CH₃ torsion in N-methylthioformamide: the A–E splitting

The CH₃ group of N-methylthioformamide (SMILES CNC=S), with the dihedral S–C–N–C near 180°, turns about its C–N bond. In cm⁻¹, on 2π-periodic functions,

H = −7.02 d²/dφ² + V, V = 225(1 − cos 3φ)/2 − 18(1 − cos 6φ)/2.

V was fitted to MP2/def2-TZVP energies along a relaxed scan, and F = 7.02 comes from the reduced moment of inertia; the rounded numbers define H.

H mixes the waves exp(imφ) only within a class of m modulo 3. Let E_A and E_E be the lowest levels for m ≡ 0 and m ≡ 1, and bound δ = E_E − E_A. All claims are about this model, not about experiment.

Bounds, including derived ones, are rounded outwards (lower ones down, upper ones up). Widths, ratios and the difference of two Ritz values come from the printed numbers.

With c = cos 3φ, V = 94.5 − 112.5c + 18c² ≥ 0. The positive function exp(bc) has local energy Hψ/ψ = V + 63.18(bc − b²(1 − c²)). At b = 0.7 that is 63.5418 − 68.274c + 48.9582c², least at c = 0.697, so by Barta's inequality both levels are at least 39.73.

In plane waves the diagonal is 7.02m² + 103.5, and m is coupled to m ± 3 by −56.25 and to m ± 6 by 4.5. For E_E keep the 3 waves m = −2, 1, 4, whose diagonal entries are 131.58, 110.52, 215.82. The lowest eigenvector of this block is about (0.552, 0.793, 0.258), and gives E_E ≤ 52.98.

Since V ≥ 0 and E_E ≤ 53, on the omitted waves H − E_E is at least the diagonal matrix 7.02m² − 53, which is 122.5 at m = −5, 290.98 at m = 7, 396.28 at m = −8 and 649 at m = 10, and larger beyond. Eliminating them (a Schur complement) therefore takes at most Σₘ H_am H_mb/(7.02m² − 53) from the block, as a matrix in a and b. The corners lose 56.25²/122.5 + 4.5²/396.28 = 25.880 at m = −2 and 56.25²/290.98 + 4.5²/649 = 10.905 at m = 4; the off-diagonal entries beside them lose −2.07 and −0.870, and the diagonal loses 0.235 at m = 1. With 45.20 subtracted from its diagonal, the lowered block has the positive pivots 60.50, 16.56, 0.13. So E_E ≥ 45.20.

Keeping more waves of least |m| in each class gives:

waves | E_A | E_E | δ | width/final δ | time
1 | ≤ 103.5 | ≤ 110.6 | no bound | – | 1 ms
3 | [47.34, 50.90] | [45.20, 52.98] | [−6, 6] | 30 | 7 ms
5 | [48.623, 48.635] | [49.019, 49.076] | [0.384, 0.453] | 0.17 | 20 ms
7 | [48.625653, 48.625688] | [49.031566, 49.031580] | [0.405878, 0.405927] | 0.00012 | 30 ms
9 | [48.6256560, 48.6256566] | [49.0315672, 49.0315690] | [0.4059106, 0.4059130] | 5.9×10⁻⁶ | 40 ms

With 1 wave the omitted floor, 63.18 at |m| = 3, is not above the rounded upper bound 103.5, so E_A has no Schur bound. Barta's bound misses E_A by 8.9, or 22 times δ, and the Schur bound overtakes it with 3 waves. The two levels' brackets separate with 5 waves. The difference of two Ritz values is no bound: with 3 waves it is 2.1. For N-methylthioformamide the splitting is 12.168 to 12.169 GHz, 0.0578 of the free rotor's value 7.02 cm⁻¹.

Changing one thing at a time:

change | waves | E_A | δ | lower end/0.4059106
CD₃ (F = 4.36) | 11 | [38.748, 38.749] | [0.05346, 0.05347] | 0.132
CT₃ (F = 3.45) | 11 | [34.554, 34.555] | [0.01641, 0.01642] | 0.0404
cos 6φ term dropped | 9 | [55.086, 55.087] | [0.359025, 0.359029] | 0.884
coefficient 225 lowered to 190 | 9 | [43.277, 43.278] | [0.6442, 0.6443] | 1.59
coefficient 225 raised to 260 | 9 | [53.495, 53.496] | [0.2611, 0.2612] | 0.643

Without the term in cos 6φ H is Mathieu's operator with q = 225/63.18 ≈ 3.56125. The deep-well formula 379.08·√(2/π)·q^(3/4)·exp(−4√q) gives 0.4131, which is 1.15 times the certified 0.359025.

Gaps and ratios use the printed bounds unless stated. Intermediate decimals and uncertified values are each rounded from full precision. The final splitting is the row with 9 waves.